Magnetization steps of spins 1/2 on a pentakis dodecahedron

All 32 sites have spin s = 1/2. H = Σ J Sᵢ·Sⱼ over 90 bonds:
J = 1 on the path 1–2–…–32, 1–4, 1–5, 1–16, 1–17, 2–4, 2–10, 2–15, 2–16, 3–7, 3–9, 3–10, 4–6, 4–7, 5–17, 5–18, 5–19, 6–19, 6–20, 7–9, 7–20, 8–12, 8–20, 8–22, 9–11, 9–12, 10–14, 10–15, 11–13, 11–14, 12–22, 12–23, 13–23, 13–31, 13–32, 14–29, 14–31, 15–29, 16–28, 16–29, 17–27, 17–28, 18–25, 18–27, 19–21, 19–25, 20–22, 21–24, 21–25, 22–24, 23–32, 24–26, 24–32, 25–27, 26–30, 26–32, 27–30, 28–30, 29–31, 30–32
Bound the lowest energy E(S) of each total spin. With M the total Sᶻ, which M are provably the ground state's in H − hM?

Bounds on E(S) are rounded outwards (lower ones down, upper ones up), and the largest ε is rounded up. Gaps come from the printed bounds.

The polarized state has E(16) = 90×0.25 = 22.5. A magnon Σ uᵢS⁻ᵢ lowers this by ε if εuᵢ = Σⱼ J sⱼ(uᵢ − uⱼ). Here Σⱼ J sⱼ is 2.5 on {1,3,6,8,11,15,18,21,23,26,28,31} and 3 on {2,4,5,7,9,10,12,13,14,16,17,19,20,22,24,25,27,29,30,32}, which leads to ε(ε − 3)⁴(ε − 4)⁵(ε² − 5ε + 11/2)⁵(ε⁴ − 11ε³ + (83/2)ε² − 60ε + 95/4)³ = 0. The largest ε is the top root of ε⁴ − 11ε³ + (83/2)ε² − 60ε + 95/4, just under 4.1959 (3-fold). Magnons are bosons whose hard cores and SᶻSᶻ repulsion (J > 0) only raise the energy, so E(16 − k) ≥ 22.5 − 4.1959k, and ε is the saturation field.

For S = 8, split H − 4.5M into solvable pieces and their symmetry images, whose minima add up to a lower bound. S(A) sums the spins on the sites A. M′ is a piece's own M:
  0.25 S(1,2,4)² − 0.75M′ is least at spin 1/2: 0.25×0.75 − 0.75×(1/2) = −0.1875 [60 images]
Bonds in several pieces get their full J: 2×0.5 = 1 on 1–2, 2–4 (and bonds equivalent by symmetry). The pieces' fields total 5×0.75 = 3.75 on 1, 3, 6, 8, 11, 15, 18, 21, 23, 26, 28, 31; 6×0.75 = 4.5 on 2, 4, 5, 7, 9, 10, 12, 13, 14, 16, 17, 19, 20, 22, 24, 25, 27, 29, 30, 32. The field missing on single spins costs at most 12×0.75×(1/2) = 4.5. Subtract the squares' s(s+1) terms, 33.75. The sum is −60×0.1875 − 4.5 − 33.75 = −49.5, so at M = S, E(S) ≥ −49.5 + 4.5S.

A moment bound minimizes ⟨H⟩ requiring only ⟨O†O⟩ ≥ 0 for spin polynomials O of a given degree, and that S² acts as S(S+1) in the moments used. From degree 2 it also uses two facts about a sector's lowest state: ⟨[H, Sᵢ·Sⱼ×Sₖ]⟩ = 0, and ⟨[O, [H, O]]⟩ ≥ 0 for O = Σ c Sᵢ·Sⱼ. At S = 8 the sizes are 12 (<0.1 s) and 1052 (13 s) moments. Certified bounds on E(S), with the pieces retuned for each S:
S | multiplets | magnons ≥ | pieces ≥ | degree 1 ≥ | degree 2 ≥ | trial ≤
15 | 31 | 18.304 | 18.000 | −1.274 | 17.970 | 18.305
14 | 464 | 14.108 | 13.500 | −5.126 | 13.552 | 14.215
13 | 4464 | 9.912 | 9.000 | −8.709 | 9.305 | 10.219
12 | 31,000 | 5.716 | 4.500 | −12.021 | 5.299 | 6.393
11 | 165,416 | 1.520 | 0.000 | −15.064 | 1.585 | 2.922
10 | 704,816 | −2.676 | −4.500 | −17.837 | −1.797 | −0.581
9 | 2,459,664 | −6.872 | −9.000 | −20.339 | −4.861 | −3.595
8 | 7,152,444 | −11.068 | −13.500 | −22.571 | −7.607 | −6.374
7 | 1.8×10⁷ | −15.264 | −17.786 | −24.532 | −10.039 | −8.510
6 | 3.6×10⁷ | −19.459 | −22.072 | −26.222 | −12.156 | −10.616
5 | 6.5×10⁷ | −23.655 | −22.500 | −27.640 | −13.957 | −12.201
4 | 9.7×10⁷ | −27.851 | −22.500 | −28.787 | −15.438 | −13.844
3 | 1.2×10⁸ | −32.047 | −22.500 | −29.662 | −16.602 | −14.821
2 | 1.2×10⁸ | −36.243 | −22.500 | −30.263 | −17.447 | −15.524
1 | 9.4×10⁷ | −40.439 | −22.500 | −30.587 | −17.969 | −16.164
0 | 3.5×10⁷ | −44.635 | −22.500 | −30.557 | −18.167 | −16.710

Relative to the spectrum's width, about 22.5 + 16.71 = 39.21, the worst gaps to the trial energies are 71% for magnons (at S = 0), 29% for pieces (at S = 6), 50% for degree 1 (at S = 15) and 4.9% for degree 2 (at S = 2).

M = S is lowest wherever its trial energy − hS is below the lower bound − hS′ of every other spin S′. That proves no step below saturation.